Weighted cluster bounds for the ionic t–V model on a branched chain with four sites per cell at n = 1/4

Spinless fermions move on an infinite one-dimensional lattice with sites A, B, C and D in each cell. Each cell's bonds, with the far end's cell offset in brackets, are of two types:
  α: A–B, B–C
  β: B–D, B–D(1)
Coordination numbers are 1 for A and C, 4 for B, and 2 for D.

  H = Σ_bonds [−t T_ij + V n_i n_j] + Σ_sites ε n_i,

with T_ij = c†_i c_j + h.c. and n_i = c†_i c_i. Here t = 1 and V = 1; ε = 0.5 on A, C and D; ε = −0.5 on B. There are n = 1/4 fermions per site, or 1 per cell, and e is the ground-state energy per site. How well do clusters of 2 to 14 sites bound e from below?

Bounds are rounded outwards (lower ones down, upper ones up), and levels are rounded down unless marked “about”; a tiny safety margin can shift even round values. Unless stated otherwise, gaps and percentages come from the printed numbers.

Single bonds. Sharing each site's terms equally among its bonds writes H − μ Σ n_i, with μ = −2, as a sum of two-site operators h.
  α, 2 per cell (1 = A, 2 = B): h = −T_12 + n_1 n_2 + 2.5 n_1 + 0.375 n_2. With N = 0 to 2 fermions the lowest levels are 0, 1.4375 − 0.0625√545 ≥ −0.0216 and 3.875.
  β, 2 per cell (1 = B, 2 = D): h = −T_12 + n_1 n_2 + 0.375 n_1 + 1.25 n_2. The levels are 0, 0.8125 − 0.0625√305 ≥ −0.2791 and 2.625.
A cell has ⟨Σ n_i⟩ = 1, so e ≥ [2 × (−0.0216) + 2 × (−0.2791) − 2]/4 ≥ −0.6504.

Upper bounds come from trial states. Uncorrelated sites, filled at random so as to minimize just the on-site terms, have energy −0.125. A Hartree–Fock state with about equal densities on equivalent sites gives e ≤ −0.484422. A matrix-product state of bond dimension 16 gives e ≤ −0.485465. A gap is the distance from a lower bound to −0.485465, relative to the energy −0.125 + 0.485465 = 0.360465 gained over the uncorrelated sites.

Anderson's clusters. Averaging a ground state over the lattice's symmetries keeps its energy and gives equivalent terms equal means. The equivalent sites are A ~ C. So if a cluster operator h has the same total coefficient, for each type of term, as one cell of H − μ Σ n_i, then 4e − μ = ⟨h⟩, which is at least the lowest level λ of h over all sectors of particle number. Each bound has its own best μ, and a cluster's means refer to a mixture of the lowest states of h with the right density. The table gives the lower bound on e when each total is shared equally, and when the shares are optimized. Sites are named by position, so B1 is site B of cell 1.
row | sites | shape | bonds | largest sector | equal weights | optimized | gap | seconds
(a) | A0 B0 D0 | path | 1α 1β | 3 | −0.625001 | −0.625001 | 39% | <0.1
(b) | A0 B0 C0 D0 | star | 2α 1β | 6 | −0.625001 | −0.625001 | 39% | <0.1
(c) | A0 B0 B1 D1 | path | 1α 2β | 6 | −0.545357 | −0.526224 | 11% | <0.1
(d) | A0 B0 C0 D0 D1 | star | 2α 2β | 10 | −0.502737 | −0.502737 | 4.8% | <0.1
(e) | A0 B0 C0 A1 B1 D1 | tree | 3α 2β | 20 | −0.504774 | −0.503871 | 5.1% | <0.1
(f) | A0 B0 C0 D0 B1 D1 | tree | 2α 3β | 20 | −0.516979 | −0.491329 | 1.6% | <0.1
(g) | A0 B0 C0 A1 B1 C1 D1 | tree | 4α 2β | 35 | −0.498815 | −0.498815 | 3.7% | <0.1
(h) | B0 A1 B1 C1 D1 B2 D2 | tree | 2α 4β | 35 | −0.500818 | −0.488906 | 0.95% | 0.1
(i) | A0 B0 C0 D0 A1 B1 C1 D1 | tree | 4α 3β | 70 | −0.522235 | −0.491329 | 1.6% | 0.2
(j) | A0 B0 A1 B1 C1 D1 B2 D2 | tree | 3α 4β | 70 | −0.507773 | −0.488240 | 0.77% | 0.1
(k) | A0 B0 C0 D0 A1 B1 C1 D1 D2 | tree | 4α 4β | 126 | −0.494052 | −0.487278 | 0.50% | 0.2
(l) | A0 B0 C0 A1 B1 C1 D1 A2 B2 D2 | tree | 5α 4β | 252 | −0.495494 | −0.487098 | 0.45% | 0.4
(m) | A0 B0 C0 D0 A1 B1 C1 D1 B2 D2 | tree | 4α 5β | 252 | −0.504548 | −0.486276 | 0.22% | 0.5
(n) | A0 B0 C0 D0 A1 B1 C1 D1 A2 B2 C2 D2 | tree | 6α 5β | 924 | −0.506875 | −0.486276 | 0.22% | 1
(o) | A0 B0 A1 B1 C1 D1 A2 B2 C2 D2 B3 D3 | tree | 5α 6β | 924 | −0.499859 | −0.485909 | 0.12% | 1
(p) | A0 B0 C0 A1 B1 C1 D1 A2 B2 C2 D2 A3 B3 D3 | tree | 7α 6β | 3432 | −0.492227 | −0.485777 | 0.087% | 3
(q) | A0 B0 C0 D0 A1 B1 C1 D1 A2 B2 C2 D2 B3 D3 | tree | 6α 7β | 3432 | −0.499215 | −0.485687 | 0.062% | 3
With equal weights (e), (f), (i), (j), (l), (m), (n), (o) and (q) each lose to some smaller cluster. Optimized, (f) with 6 sites beats every equal-weight row.

Number the sites as listed, from 1. Row (c) has bonds α 12, β 24 34. Its optimized weights, at μ = −1.24, round to
  h = −2 T_12 − 0.83 T_24 − 1.17 T_34 + 2 n_1 n_2 + 1.96 n_2 n_4 + 0.04 n_3 n_4 + 3.48 n_1 + 0.63 n_2 + 0.11 n_3 + 1.74 n_4.
With 0, 1, 2, … fermions the lowest levels are about 0.00, −0.865, −0.865, 2.79, 9.96. The proved minimum gives e ≥ [−0.865237 − 1.24]/4 ≥ −0.526310. A separate certificate, not shown, has less rounded coefficients, and its own minimum over all particle numbers gives −0.526224.

Row (e) has bonds α 12 23 45, β 26 56. Its optimized weights, at μ = −1.19, round to
  h = −1.43(T_12 + T_23)/2 − 0.57 T_45 − 1.02 T_26 − 0.98 T_56 + 1.4(n_1 n_2 + n_2 n_3)/2 + 0.6 n_4 n_5 + 1.18 n_2 n_6 + 0.82 n_5 n_6 + 2.28(n_1 + n_3)/2 + 1.1 n_4 + 0.38 n_2 + 0.31 n_5 + 1.69 n_6.
The levels are about 0.00, −0.825, −0.826, 0.73, 2.45, 5.01, 9.76. The proved minimum gives e ≥ [−0.825797 − 1.19]/4 ≥ −0.503950. A separate certificate with less rounded coefficients gives −0.503871.

Row (f) has bonds α 12 23, β 24 26 56. Its optimized weights, at μ = 0.977, round to
  h = −2(T_12 + T_23)/2 − 0.812 T_24 − 1.067 T_26 − 0.121 T_56 + 2(n_1 n_2 + n_2 n_3)/2 + 0.771 n_2 n_4 + 0.656 n_2 n_6 + 0.573 n_5 n_6 − 0.954(n_1 + n_3)/2 − 1.475 n_2 − 0.002 n_5 − 0.448 n_4 − 0.029 n_6.
The levels are about 0.00, −2.942, −2.942, −2.920, −2.943, −2.30, 1.09. The proved minimum gives e ≥ [−2.942982 + 0.977]/4 ≥ −0.491496. A separate certificate with less rounded coefficients gives −0.491329.

Row (k) has bonds α 12 23 56 67, β 24 28 68 69. In its certificate, at μ = 0.517, h is the sum over rows of the coefficient times the average of the operators.
operators | equal share | mean at equal shares (uncertified) | optimized coefficient, rounded
T_ij on β bonds, total −2:
  T_24, T_69 | 1/2 | 0.49 | −0.611
  T_28, T_68 | 1/2 | 0.36 | −1.389
n_i n_j on β bonds, total 2:
  n_2 n_4, n_6 n_9 | 1/2 | 0.01 | 0.694
  n_2 n_8, n_6 n_8 | 1/2 | 0.03 | 1.306
n_i on D, total −0.017:
  n_4, n_9 | 2/3 | 0.11 | −0.478
  n_8 | 1/3 | 0.11 | 0.461
The terms that leave no choice add −2(T_12 + T_23 + T_56 + T_67)/4 + 2(n_1 n_2 + n_2 n_3 + n_5 n_6 + n_6 n_7)/4 − 0.034(n_1 + n_3 + n_5 + n_7)/4 − 1.017(n_2 + n_6)/2.
The levels are about 0.00, −1.44, −2.466, −2.466, −2.458, −2.23, −1.99, −1.51, 0.19, 2.93. The proved minimum gives e ≥ [−2.466124 + 0.517]/4 = −0.487281. A separate certificate with less rounded coefficients gives −0.487278. Equal weights let ⟨T_24⟩ exceed ⟨T_28⟩ by 0.13, and the optimum brings both to about 0.40.

Reweighting (k) gains 0.006774, or 79% of its gap at equal weights. By the unrounded bounds of separate runs, reweighting only n_i n_j gives 38% of that gain, only T_ij gives 37% and only n_i gives under 1%. Reweighting all but n_i n_j gives 98%, all but T_ij gives 74% and all but n_i gives 94%.

Result: −0.485687 ≤ e ≤ −0.485465, a gap of 0.062%. The lower bound comes from row (q), by a separate certificate that is not shown.